Lower bounds from smaller clusters, for a biexciton with hole masses 10 and 5 and electron masses 10 and 1 in a plane

Four point charges move in a continuous plane, with H = Σ pᵢ²/2mᵢ + Σᵢ<ⱼ qᵢqⱼ/rᵢⱼ and ħ = 1. Particles 1 to 4 have charges +1, −1, +1, −1 and masses 10, 10, 5, 1. E is the bottom of the spectrum, at zero total momentum. Labels such as 12 name groups of particles. Bound E by splitting H.

Bounds are rounded outwards (lower ones down, upper ones up). Gaps, and percentages of them, come from the printed numbers.

If H is split into pieces, E is at least the sum of their ground energies. An attraction −g/r with kinetic energy νk²/2, where the momentum k is conjugate to the separation, has the ground energy −2g²/ν. An isolated pair has ν = 1/mᵢ + 1/mⱼ:
attracting pairs | g | ν | energy alone
12 | 1 | 0.2 | −10
14 | 1 | 1.1 | −20/11
23 | 1 | 0.3 | −20/3
34 | 1 | 1.2 | −5/3

Drop the repulsions (13, 24) and divide each particle's kinetic energy equally among its attractions. Rounded down, the pairs get ν₁₂ = 0.1; ν₁₄ = 0.55; ν₂₃ = 0.15; ν₃₄ = 0.6, so E ≥ −2[1/0.1 + 1/0.55 + 1/0.15 + 1/0.6] ≥ −40.304. Better, particle 1 gives all to 12; 2 gives all to 12; 3 gives all to 23; 4 gives 0.5 to 14 and 0.5 to 34. Then ν₁₂ = ν₂₃ = 0.2; ν₁₄ = ν₃₄ = 0.5, and E ≥ −2[2 × 1/0.2 + 2 × 1/0.5] = −28.000.

At zero total momentum p₁ can be eliminated, and any combination Σcₙpₙ with cⱼ − cᵢ = 1 (and c₁ = 0) is conjugate to the separation of i and j. A semidefinite program picks
k₁₂ = p₂ + 0.69p₃ + 0.48p₄, ν₁₂ = 0.1907
k₁₄ = 0.05p₂ + 0.1p₃ + p₄, ν₁₄ = 0.591
k₂₃ = −0.16p₂ + 0.84p₃ + 0.23p₄, ν₂₃ = 0.269
k₃₄ = −0.02p₂ − 0.14p₃ + 0.86p₄, ν₃₄ = 0.605
To three decimals, Σνk² is 0.199p₂² + 0.298p₃² + 1.097p₄² + 0.2p₂·p₃ + 0.202p₂·p₄ + 0.203p₃·p₄, and twice the kinetic energy is 0.2p₂² + 0.3p₃² + 1.1p₄² + 0.2p₂·p₃ + 0.2p₂·p₄ + 0.2p₃·p₄. Unrounded, the latter minus the former is positive semidefinite. So E ≥ −2[1/0.1907 + 1/0.591 + 1/0.269 + 1/0.605] ≥ −24.613.

A triple can also keep part of a repulsion. Each takes a positive part of the kinetic form, which fixes its three ν (rounded here, with their shares of the isolated values; the rest of each is spent in triples that lack that pair). Its energy is at least inf (hφ)/φ for its Hamiltonian h and any φ > 0 (Barta). Here log φ is a polynomial of 255 terms in compactified distances, and Bernstein expansions verify the infimum. With optimized shares:
124: potential −0.36/r₁₂ − 0.84/r₁₄ + 0.77/r₂₄, with ν₁₂ = 0.07415 (37%), ν₁₄ = 0.38873 (35%), ν₂₄ = 0.23276 (21%). Its pair 14 alone would have −3.630, and the triple is above −3.6815.
123: potential −0.64/r₁₂ − 0.87/r₂₃ + 0.95/r₁₃, with ν₁₂ = 0.1255 (63%), ν₂₃ = 0.2313 (77%), ν₁₃ = 0.1471 (49%). Its pair 23 alone would have −6.545, and the triple is above −6.6915.
234: potential −0.13/r₂₃ − 0.58/r₃₄ + 0.23/r₂₄, with ν₂₃ = 0.05962 (20%), ν₃₄ = 0.51876 (43%), ν₂₄ = 0.26966 (25%). Its pair 34 alone would have −1.297, and the triple is above −1.3190.
134: potential −0.16/r₁₄ − 0.42/r₃₄ + 0.05/r₁₃, with ν₁₄ = 0.4074 (37%), ν₃₄ = 0.4806 (40%), ν₁₃ = 0.0057 (1.9%). Its pair 34 alone would have −0.7341, and the triple is above −1.0647, by a smaller φ of 107 terms.
So E ≥ −3.6815 − 6.6915 − 1.3190 − 1.0647 ≥ −12.757.

From above, 200 correlated Gaussians give E ≤ −11.806, in ball arithmetic. Relative to that energy:
pieces | E ≥ | gap | seconds
pairs, equal shares | −40.304 | 241% | –
pairs, tuned shares | −28.000 | 137% | –
pairs, mixed momenta | −24.613 | 108% | 0.03
triples | −12.757 | 8.1% | 220
Thus −12.757 ≤ E ≤ −11.806, from the row for triples. Triples close 93% of the gap that pairs leave.

The rest is uncertified. The triples' own trial energies add up to −12.511, so up to about 26% of their gap comes from bounding them, and the rest from the splitting. With the repulsions dropped, the best triples would give about −23.8. In the Gaussian state the repulsion is 3.17 (13) and 2.16 (24), or 42% of the pairs' gap of 12.807. Each triple's mean in that state exceeds its bound. The last column is the loss, relative to |E|, of the best splitting without that triple and its copies.
triple | mean | excess, over all copies | loss without it
124 | −3.3521 | 0.3294 | 14%
123 | −6.4516 | 0.2399 | 46%
234 | −1.1073 | 0.2117 | 3.3%
134 | −0.8951 | 0.1696 | 0.69%

The relaxations' optimal ⟨1/r⟩, beside the Gaussian state's:
pairs | coupling | pairs' optimum | triples' optimum | Gaussians
12 | −1 | 21.0 | 17 | 19.0
13 | +1 | dropped | 3.1 | 3.17
14 | −1 | 6.77 | 3.2 | 2.29
23 | −1 | 14.9 | 5.9 | 4.37
24 | +1 | dropped | 2.1 | 2.16
34 | −1 | 6.61 | 4.0 | 3.33